Building Bazley's bound for ¹A₁g, ³Eu and ¹Eu in H₅³⁺ (centred square, R = 1.25 bohr)

Two electrons move in the continuum around fixed nuclei: H(2), H(3), H(4) and H(5) go round a square, at a distance R from H(1) at its centre, where R = 1.25. In atomic units Ĥ = h₁ + h₂ + 1/r₁₂, with h = −∇²/2 − 1/r_H(1) − 1/r_H(2) − 1/r_H(3) − 1/r_H(4) − 1/r_H(5). Energies omit the nuclear repulsion, 4·1/1.25 + 4·1/1.7678 + 2·1/2.5 ≈ 6.263. The point group is D4h, with H(1) at (0, 0, 0) and H(2) at (1.25, 0, 0) and the others placed by symmetry. In each of the sectors ¹A₁g (totally symmetric), ³Eu (transforming like x) and ¹Eu, the levels are E₀ ≤ E₁ ≤ …, with each multiplet counted once. Which configurations carry the lower bound on E₀?

Bounds are rounded outwards (lower ones down, upper ones up). Gaps and percentages come from the printed numbers.

The states of h below −0.65 are counted by the eigenvalues above 1 of its Birman–Schwinger kernel. Expanding that in 1425 Sturmians, with a bound on the rest, shows that eigenvalue number 29 is at most 0.967, so there are only 28: 5×a₁g + 5×eu + 3×a₂u + 2×b₁g + 2×b₂g + 2×eg + b₂u + b₁u. Gaussian orbitals |i⟩ approximate those, and a₂u + 2×a₁g + b₁g + 2×eu + b₂g + eg more, marked °, allow for correlation. Bounds on their residuals prove h ≥ Σ eᵢ|i⟩⟨i| − 0.65(1 − P), where P projects on all 39. These are the main ones used below, with their radius about the centre of charge, their mean inverse distance from each kind of centre (which shows where they sit) and their e:

orbital | √⟨r²⟩ | ⟨1/r_H(1)⟩ | ⟨1/r_H(2)⟩ | e
1a₁g | 1.10 | 1.36 | 0.80 | −3.490
1eu | 1.59 | 0.77 | 0.76 | −2.422
1a₂u | 1.82 | 0.70 | 0.55 | −1.888
1b₁g | 1.98 | 0.60 | 0.70 | −1.677
2a₁g | 2.3 | 0.82 | 0.53 | −1.673
1b₂g | 2.4 | 0.49 | 0.49 | −1.346
3a₁g | 2.6 | 0.47 | 0.44 | −1.236
1eg | 2.6 | 0.46 | 0.43 | −1.231
2eu | 3.4 | 0.40 | 0.38 | −1.137
4a₁g | 4.3 | 0.42 | 0.31 | −0.914
3eu | 3.5 | 0.35 | 0.36 | −0.838
5eu | 5.8 | 0.25 | 0.23 | −0.667
6a₁g° | 2.9 | 1.40 | 0.58 | −0.428
7eu° | 3.2 | 0.80 | 0.58 | −0.141

Without repulsion a configuration has its bare energy, the sum of its e. A state with an electron outside P is only known to lie above −3.490 − 0.65 = −4.140, a ceiling on every bound from these orbitals. Bazley's projection restores part of the repulsion: by Cauchy–Schwarz, 1/r₁₂ is at least the operator that is (Q r₁₂ Q)⁻¹ on a set Q of configurations and 0 elsewhere, so that replacement lowers every level. A bound is set either by an eigenvalue of the matrix inside Q or by something left outside. Q starts from the lowest configuration. Each later step adds the lowest one outside if that holds the bound down, and otherwise the one that gains most at that step. The first few give a certificate: with their bare energies D on a diagonal and a rounded matrix M ≥ Q r₁₂ Q, completing squares in D + M⁻¹ − x leaves as many negative ones as there are eigenvalues below x. That is done with the exact M⁻¹ and shown rounded, without terms under 0.0005, and rounding M and x can leave it a little below the table's row for the same configurations. The conclusions use each table's last row, and not these short certificates.

¹A₁g has 7·8/2 (a₁g⊗a₁g) + 7·8/2 (eu⊗eu) + 4·5/2 (a₂u⊗a₂u) + 3·4/2 (b₁g⊗b₁g) + 3·4/2 (b₂g⊗b₂g) + 3·4/2 (eg⊗eg) + 1·2/2 (b₂u⊗b₂u) + 1·2/2 (b₁u⊗b₁u) = 86 configurations. From above, 128 correlated Gaussians give −6.1470, which leaves 0.8330 to recover from bare (1a₁g)².

added to Q | its bare energy | bound set by | E₀ ≥ | recovered
(1a₁g)² | −3.490 − 3.490 = −6.980 | Q's matrix | −6.276 | 84.5%
1a₁g 2a₁g | −3.490 − 1.673 = −5.163 | Q's matrix | −6.247 | 88.0%
(1eu)² | −2.422 − 2.422 = −4.844 | Q's matrix | −6.228 | 90.3%
1a₁g 4a₁g | −3.490 − 0.914 = −4.404 | Q's matrix | −6.224 | 90.8%
1a₁g 6a₁g° | −3.490 − 0.428 = −3.918 | Q's matrix | −6.214 | 92.0%
1eu 2eu | −2.422 − 1.137 = −3.559 | Q's matrix | −6.211 | 92.3%
1eu 7eu° | −2.422 − 0.141 = −2.563 | Q's matrix | −6.207 | 92.8%
all 86 |  | Q's matrix | −6.177 | 96.4%

For the first three, with x = −6.229:

rows of M | rows of M⁻¹, to four decimals | diagonal of D + M⁻¹ − x
1.421  −0.426  0.356 | 0.7688  0.1247  −0.1107 | 0.0178
−0.426  2.261  −0.412 | 0.1247  0.4797  0.0763 | 1.5457
0.356  −0.412  2.009 | −0.1107  0.0763  0.5330 | 1.9180

The quadratic form is about 1.918(v₃ − 0.058v₁ + 0.040v₂)² + 1.543(v₂ + 0.084v₁)² + 0.0006v₁². Outside Q nothing is below 1a₁g 3a₁g at −4.726, so E₀ ≥ −6.229, against the table's −6.228.

³Eu has 7·7 (a₁g⊗eu) + 7·3 (eu⊗b₁g) + 7·3 (eu⊗b₂g) + 4·3 (a₂u⊗eg) + 3·1 (eg⊗b₂u) + 3·1 (eg⊗b₁u) = 109 configurations. From above, 256 correlated Gaussians give −5.3694, which leaves 0.5426 to recover from bare 1a₁g 1eu.

added to Q | its bare energy | bound set by | E₀ ≥ | recovered
1a₁g 1eu | −3.490 − 2.422 = −5.912 | Q's matrix | −5.422 | 90.3%
1eu 2a₁g | −2.422 − 1.673 = −4.095 | Q's matrix | −5.408 | 92.9%
1a₁g 2eu | −3.490 − 1.137 = −4.627 | Q's matrix | −5.404 | 93.6%
1eu 1b₁g | −2.422 − 1.677 = −4.099 | Q's matrix | −5.400 | 94.4%
1a₁g 7eu° | −3.490 − 0.141 = −3.631 | Q's matrix | −5.398 | 94.7%
1a₁g 5eu | −3.490 − 0.667 = −4.157 | Q's matrix | −5.395 | 95.3%
1eu 1b₂g | −2.422 − 1.346 = −3.768 | Q's matrix | −5.394 | 95.5%
all 109 |  | Q's matrix | −5.377 | 98.6%

For the first three, with x = −5.407:

rows of M | rows of M⁻¹, to four decimals | diagonal of D + M⁻¹ − x
2.05  −0.44  −0.33 | 0.5120  0.0784  0.0455 | 0.0070
−0.44  2.75  0.21 | 0.0784  0.3774  −0.0159 | 1.6894
−0.33  0.21  3.35 | 0.0455  −0.0159  0.3040 | 1.0840

The quadratic form is about 1.689(v₂ + 0.046v₁ − 0.009v₃)² + 1.084(v₃ + 0.043v₁)² + 0.0014v₁². Outside Q nothing is below 1a₁g 3eu at −4.328, so E₀ ≥ −5.407, against the table's −5.404.

¹Eu has 7·7 (a₁g⊗eu) + 7·3 (eu⊗b₁g) + 7·3 (eu⊗b₂g) + 4·3 (a₂u⊗eg) + 3·1 (eg⊗b₂u) + 3·1 (eg⊗b₁u) = 109 configurations. From above, 256 correlated Gaussians give −5.1513, which leaves 0.7607 to recover from bare 1a₁g 1eu.

added to Q | its bare energy | bound set by | E₀ ≥ | recovered
1a₁g 1eu | −3.490 − 2.422 = −5.912 | Q's matrix | −5.261 | 85.6%
1a₁g 2eu | −3.490 − 1.137 = −4.627 | Q's matrix | −5.247 | 87.4%
1eu 1b₁g | −2.422 − 1.677 = −4.099 | Q's matrix | −5.234 | 89.1%
1a₁g 7eu° | −3.490 − 0.141 = −3.631 | Q's matrix | −5.224 | 90.4%
1a₁g 5eu | −3.490 − 0.667 = −4.157 | Q's matrix | −5.215 | 91.6%
1eu 1b₂g | −2.422 − 1.346 = −3.768 | Q's matrix | −5.211 | 92.2%
1a₂u 1eg | −1.888 − 1.231 = −3.119 | Q's matrix | −5.208 | 92.5%
all 109 |  | Q's matrix | −5.181 | 96.1%

For the first three, with x = −5.235:

rows of M | rows of M⁻¹, to four decimals | diagonal of D + M⁻¹ − x
1.537  −0.410  −0.297 | 0.6916  0.0833  0.0972 | 0.0146
−0.410  3.315  0.075 | 0.0833  0.3120  0.0007 | 0.9200
−0.297  0.075  2.048 | 0.0972  0.0007  0.5024 | 1.6384

The quadratic form is about 1.638(v₃ + 0.059v₁)² + 0.920(v₂ + 0.091v₁)² + 0.0013v₁². Outside Q nothing is below 1a₁g 3eu at −4.328, so E₀ ≥ −5.235, against the table's −5.234.

Taking out of the full Q every configuration with an orbital of one symmetry lowers the bounds by:

orbitals | ¹A₁g | ³Eu | ¹Eu
a₁g | 0.803 (to bare (1a₁g)²) | 0.535 (to bare 1a₁g 1eu) | 0.731 (to bare 1a₁g 1eu)
eu | 0.037 | 0.535 (to bare 1a₁g 1eu) | 0.731 (to bare 1a₁g 1eu)
b₁g | 0.002 | 0.006 | 0.020
a₂u | 0.010 | 0.002 | 0.008
b₂g | 0.001 | 0.004 | 0.012
eg | 0.001 | 0.002 | 0.008
b₂u | under 0.001 | under 0.001 | under 0.001
b₁u | under 0.001 | under 0.001 | under 0.001

The full bounds took 17 s. In the vector that attains each (uncertified), the slack comes from the projected repulsion and from replacing h by e. Those two parts reach from the unrounded bound up to that vector's own true energy, and so need not add up to the gap to the Gaussians' upper bound. That gap is also given relative to the ionization energy (the ion's ground energy, from a separate trial function, less this level's upper bound: −3.489 + 6.147 = 2.658 for ¹A₁g, −3.489 + 5.369 = 1.880 for ³Eu, −3.489 + 5.151 = 1.662 for ¹Eu).

sector | leading weights | true − projected repulsion | ⟨h₁ + h₂⟩ − bare | gap
¹A₁g | (1a₁g)² 0.974, 1a₁g 2a₁g 0.014, (1eu)² 0.0069 | 0.7817 − 0.7499 = 0.0318 | 0.0032 | 0.0300 (1.1%)
³Eu | 1a₁g 1eu 0.989, 1a₁g 2eu 0.0036, 1eu 2a₁g 0.0035 | 0.5225 − 0.5176 = 0.0049 | 0.0023 | 0.0076 (0.40%)
¹Eu | 1a₁g 1eu 0.968, 1a₁g 2eu 0.018, 1eu 1b₁g 0.0053 | 0.7115 − 0.6790 = 0.0325 | 0.0037 | 0.0297 (1.8%)